Delsarte–Yudin and Cohn–Woo three-point bounds for 38 axes on ℝP⁵ with the long-range repulsion −r

N = 38 undirected axes in ℝ⁶ act as classical particles. Two at an angle θ have the distance r = sin θ. The energy E sums −r over all 703 pairs, and E₀ is its minimum.

Bounds are rounded outwards (lower ones down, upper ones up). The percentages that pairs and triples leave or close come from the printed bounds, and shares of the slack are rounded so that they add up.

With t = cos²θ, a pair has f(t) = −(1 − t)^(1/2). The zonal polynomials of ℝP⁵ are P₁ = (6t − 1)/5, P₂ = (80t² − 48t + 3)/35, P₃ = (112t³ − 120t² + 30t − 1)/21, P₄ = (2304t⁴ − 3584t³ + 1680t² − 240t + 5)/165, … By the addition theorem, each structure factor S_k = 1 + (1/19) Σ_pairs P_k(t) is a sum of squares. For h = Σ c_k P_k,
E = 722 c₀ − 19 h(1) + Σ_pairs (f − h) + 19 Σ_(k≥1) c_k S_k,
so E₀ ≥ 722 c₀ − 19 h(1) if h ≤ f and c₁, c₂, … ≥ 0.

Where should h touch f? The uniform moments are ⟨t^j⟩ = 1/6, 1/16, 1/32, … If S₁ to S_m vanished, a particle's 37 partners would have Σ t^j = 38⟨t^j⟩ − 1 = 16/3, 11/8, 3/16, … up to j = m. Rule m, the Gauss or Radau quadrature for these sums, puts w partners at each root t of a polynomial. As f's derivatives are nonnegative, its Hermite interpolant there is an h ≤ f. Each has c_k ≥ 0, and proves E₀ ≥ 19 Σ w f. The last column is the rule's own 1 + Σ w P_(m+1)(t), which no real configuration can make negative. All entries are calculated from the unrounded t and w.
m | polynomial | t (w) | f(t) | lower bound | S_(m+1)
1 | 111t − 16 | 0.144 (37) | −0.9251 | −650.37 | −1.4
2 | t(128t − 33) | 0 (16.31), 0.258 (20.69) | −1.000, −0.8615 | −648.5638 | 0.89
At m = 3, 680t² + 12t − 27 has a root outside (0, 1). Rule 2 has S₄ = 1.9, S₅ = 0.073, S₆ = 1.4, S₇ = 1.0, S₈ = 0.89, and nothing negative up to k = 14, so by duality those degrees add nothing.

For an explicit h of degree 2, round the nodes to 0, 0.25, 0.25 (doubled where h is tangent). Calculated unrounded and shown to 7 decimals, f's divided differences are
order 0: −1, −0.8660254, −0.8660254
order 1: 0.5358984, 0.5773503
order 2: 0.1658075
h = −1 + 0.5358984t + 0.1658075t(t − 0.25)
= −1 + 0.4944465t + 0.1658075t²
= −0.9072293 + 0.4949425 P₁ + 0.0725408 P₂.
Here f − h = t(t − 0.25)² f⁽³⁾(ξ)/6 ≥ 0, h(1) = −0.339746 and E₀ ≥ −648.565.

Could real particles follow rule 2? Call its shells A, B. The polynomials ℓ_a = Σ ℓ_ak P_k that are 1 on shell a and 0 on the others are 0.3535 − 3.2323 P₁, 0.6465 + 3.2323 P₁. Sums of their products would be uniform averages, so a pair in shell c, at t, would carry 38 Σ ℓ_ak ℓ_bk P_k(t)/n_k − ℓ_a(1)δ_bc − ℓ_b(1)δ_ac triangles with the other sides a and b, where n_k = 1, 20 counts harmonics. The table uses the unrounded t and ℓ.
ab on c | Gram determinant (best signs) | count
AA on A | 1 | 6.537
AB on A | 0.742 | 8.776
BB on A | 0.484 | 11.911
AA on B | 0.742 | 6.921
AB on B | 0.484 | 9.392
BB on B | 0.488 | 10.294
The counts aren't all integers.

For three distinct particles x, y, z let u = x·y, v = x·z, p = y·z − uv and q = (1 − u²)(1 − v²). The zonal polynomials of the azimuths about x become Q₀ = 1, Q₁ = p, Q₂ = (5p² − q)/4, Q₃ = (7p³ − 3pq)/4, Q₄ = (21p⁴ − 14p²q + q²)/8, Q₅ = (33p⁵ − 30p³q + 5pq²)/8, … Averaged over triples, for i, j of the parity of k, M_k[i, j] = 36⟨u^i v^j Q_k⟩ + ⟨u^(i+j) (1 − u²)^k⟩ is positive semidefinite, by the same addition theorem, and the Gram determinant requires q ≥ p². A semidefinite program adds this up to total degree D, and interval arithmetic verifies its bound (D = 24 lost precision and is left out).
D | moments | nearest shells t (w) with w > 0.06, uncertified | lower bound | seconds
8 | 14 | 0 (16.3), 0.26 (20.7) | no gain | 0.08
12 | 33 | 0 (16), 0.07 (0.6), 0.26 (20.3), 0.36 (0.1) | −648.5604 | 0.2
16 | 63 | 0.01 (16.8), 0.26 (20.2) | −648.5558 | 0.6
20 | 107 | 0.0006 (16), 0.13 (1.3), 0.26 (19.7) | −648.5544 | 2.7

The best of 1000 numerical descents has, numerically, 11 kinds of site, with t from 1×10⁻⁷ to 0.329. Its verified energy gives −648.5544 ≤ E₀ ≤ −648.5053. Random positions average −636.51, so the correlation energy (the amount that the upper bound saves) is 12.00. Pairs alone leave 0.49% of the correlation energy. Triples close 0% of that at D = 8, 5.8% at D = 12, 13.7% at D = 16 and 16.1% at D = 20, leaving 0.41%.

At D = 16 the gain over pairs (uncertified) falls to 86% without q ≥ p², 48% without M₁, 3% without M₂, 46% without M₃, 80% without M₄ and 70% without M₅. It stays above 95% without M₀. These tests don't cover the other constraints. At D = 20, S₁ to S₄ are 0, 0.00017, 0.92, 1.9 in the relaxed optimum (where 0 means under 10⁻⁴) and 4.7×10⁻⁶, 0.026, 0.92, 1.8 in the trial. On the trial, the certificate's slack comes from M₂ (38%), M₃ (26%), M₅ (19%), penalized triangles (7%) and smaller terms (10%). No pair's slack can exceed the gap, so interval bounds on it show that a ground state has every r ≥ 0.18.